Second-order bounds on the occupation of π₇ in N,N-dimethylaniline

N,N-Dimethylaniline, C₈H₁₁N, has the SMILES CN(C)c1ccccc1, whose order numbers its heavy atoms. Its heavy atoms are held planar, with these (x, y, z) in Å and their images under x → −x and y → −y: C1 (0, 1.26, −2.05), N2 (0, 0, −1.32), C4 (0, 0, 0.06), C5 (0, 1.21, 0.80), C6 (0, 1.20, 2.19), C7 (0, 0, 2.91), H on C1 (−0.89, 1.86, −1.82), H on C1 (0, 1.05, −3.12). The other hydrogens lie on the outer bisectors, with C–H = 1.09 Å. π means odd in x. Ĥ is the Coulomb Hamiltonian of 8 of its 12 valence π electrons (58 electrons in all are frozen) in 8 orbitals: π₃² π₄² π₅² π₆² of Hartree–Fock (RHF) in 6-31G, and the lowest 4 of the 5 virtual π combinations closest to the STO-3G space. Its rounded integrals define a finite-basis problem, not the continuum one. Energies are in Eh, with totals counted from E(RHF) = −363.640 Eh. The Fock levels are π₃ −0.495 (19% on C4), π₄ −0.400 (33% on N2), π₅ −0.328 (26% each on C5 and C9), π₆ −0.268 (27% on N2), π₇ 0.247 (26% each on C6 and C8), π₈ 0.254 (36% on C4), π₉ 0.470 and π₁₀ 0.652 (53% on H). Percentages are uncertified weights of orbitals on atoms (all H together) and, below, of vectors in excitations i → a of the RHF determinant (only the largest are listed).

ψ is the lowest of 900 ¹A₁ states (in C₂v), and A is the occupation of π₇, the number of electrons in that orbital. Operators are projected on these states. Enclose ⟨A⟩ in ψ with a width quadratic in the error of the trial states φ: configuration interaction truncated by excitation rank. A sharp floor under the second level may be used. Bounds are rounded outwards. Widths are taken from the printed bounds; other table entries, intermediate steps and diagnostics use unrounded values.

As exceptions, shares of the width and ratios quoted in the text come from the printed numbers. The bound s on the sine of φ's angle to ψ is rounded up.

The one-electron matrix of A has the rounded eigenvalues 0 (×7), 1. Filling the unrounded ones from either end with 4 pairs gives A₋ = 0 ≤ A ≤ A₊ = 2. The second ¹A₁ level (74% π₆ → π₈), rounded down, is β = 0.269. A verified Cholesky factorization of Ĥ − β plus a rank-one term proves that only ψ lies below it (this step needs the whole matrix, and is not timed below). Let E and a be the means in φ, r = (Ĥ − E)φ, σ = ‖r‖ and f = (A − a)φ. By Temple and Eckart, the sine of φ's angle to ψ is at most s = σ/√(σ² + (β − E)²).

For x ⊥ φ, subtracting [Ĥ, |x⟩⟨φ| − |φ⟩⟨x|] from A leaves ⟨A⟩ unchanged since ψ is an eigenstate (the hypervirial theorem). In φ, the mean becomes a′ = a − 2⟨r, x⟩ and the spread ρ = ‖f − Kx‖, where K is Ĥ − E projected off φ. Splitting ψ along and across φ then puts ⟨A⟩ between a′ ∓ 2sρ + s²(A∓ − a′ ∓ 2σ‖x‖), and solving Kx ≈ f removes the term linear in s.

CISDTQ5 has E = −0.0665 and σ = 0.008601, so s = 0.008601/√(0.008601² + 0.3355²) ≈ 0.0257. It has a = 0.08086, ‖f‖ = 0.3437 and ⟨r, f⟩ = 0. On f, K has mean 0.71048 and root mean square 0.74120, so the best multiple is x = (0.71048/0.74120²) f = 1.29 f, with ρ = 0.3437×√(1 − (0.71048/0.74120)²) ≈ 0.0979. With x minimizing ρ among m vectors f, Kf, …:
m | ms | ρ | ‖x‖ | a′ | 2sρ | lower | upper
0 | – | 0.344 | 0 | 0.08086 | 0.0176 | 0.063 | 0.100
1 | 4 | 0.0979 | 0.444 | 0.08086 | 0.00502 | 0.075 | 0.088
2 | 9 | 0.0418 | 0.510 | 0.08109 | 0.00214 | 0.0788 | 0.0846
4 | 14 | 0.0120 | 0.534 | 0.08096 | 0.000617 | 0.0802 | 0.0829
8 | 19 | 0.00151 | 0.539 | 0.08098 | 7.73×10⁻⁵ | 0.0808 | 0.0824
16 | 26 | 1.70×10⁻⁵ | 0.539 | 0.08098 | 8.71×10⁻⁷ | 0.0809 | 0.0823

At m = 8 the bounds are 0.08098 − 7.73×10⁻⁵ − 0.000657×(0.081 + 0.0093) and 0.08098 + 7.73×10⁻⁵ + 0.000657×(1.919 + 0.0093). The two terms in ρ are then 9.7% of the width, against 95% at m = 0. The last x is 53% π₅² → π₇², 19% π₅ π₆ → π₇ π₈ and 6.0% π₃ π₅ → π₇ π₉, and its largest contributions to a′ − a are 4.1×10⁻⁵ (π₃² π₅² π₆² → π₇² π₈² π₉²), 2.7×10⁻⁵ (π₃² π₄ π₅² π₆ → π₇² π₈² π₉²) and 2.0×10⁻⁵ (π₃ π₄ π₅² π₆² → π₇² π₈² π₉²).

Diagonalization gives 0.0809993, from which these errors are counted. Each row uses the first m within 15% of its best width, and the last column divides its width by 0.0810, the distance from RHF's 0 to the uncertified true 0.0810 (A₋ or A₊ marks a bound no better than that):
φ | dimension | σ | s | error of a | of the last a′ | width at m = 0 | m used | lower | upper | relative width
RHF | 1 | 0.226 | 0.645 | −0.081 | −0.081 | 0.83 | 0 | A₋ | 0.83 | 10
CISD | 81 | 0.0742 | 0.219 | −0.013 | −0.0044 | 0.30 | 4 | 0.06 | 0.18 | 1.5
CISDT | 289 | 0.0667 | 0.197 | −0.0097 | −0.0033 | 0.28 | 4 | 0.067 | 0.160 | 1.1
CISDTQ | 611 | 0.00932 | 0.0278 | −0.00016 | −2.7×10⁻⁵ | 0.041 | 8 | 0.0808 | 0.0826 | 0.022
CISDTQ5 | 819 | 0.00860 | 0.0257 | −0.00013 | −2.2×10⁻⁵ | 0.037 | 8 | 0.0808 | 0.0824 | 0.020
CISDTQ56 | 891 | 0.000212 | 0.000633 | −5.6×10⁻⁸ | <10⁻⁸ | 0.00088 | 16 | 0.0809992 | 0.0810001 | 1.1×10⁻⁵

For RHF the commutator gains less than 15%. From CISD to CISDTQ56, s falls 350-fold, the plain width 340-fold and the corrected one 130000-fold. The largest changes of occupation from RHF are π₅ −0.078, π₆ −0.060, π₇ +0.081, π₈ +0.075 and π₉ +0.032 (uncertified).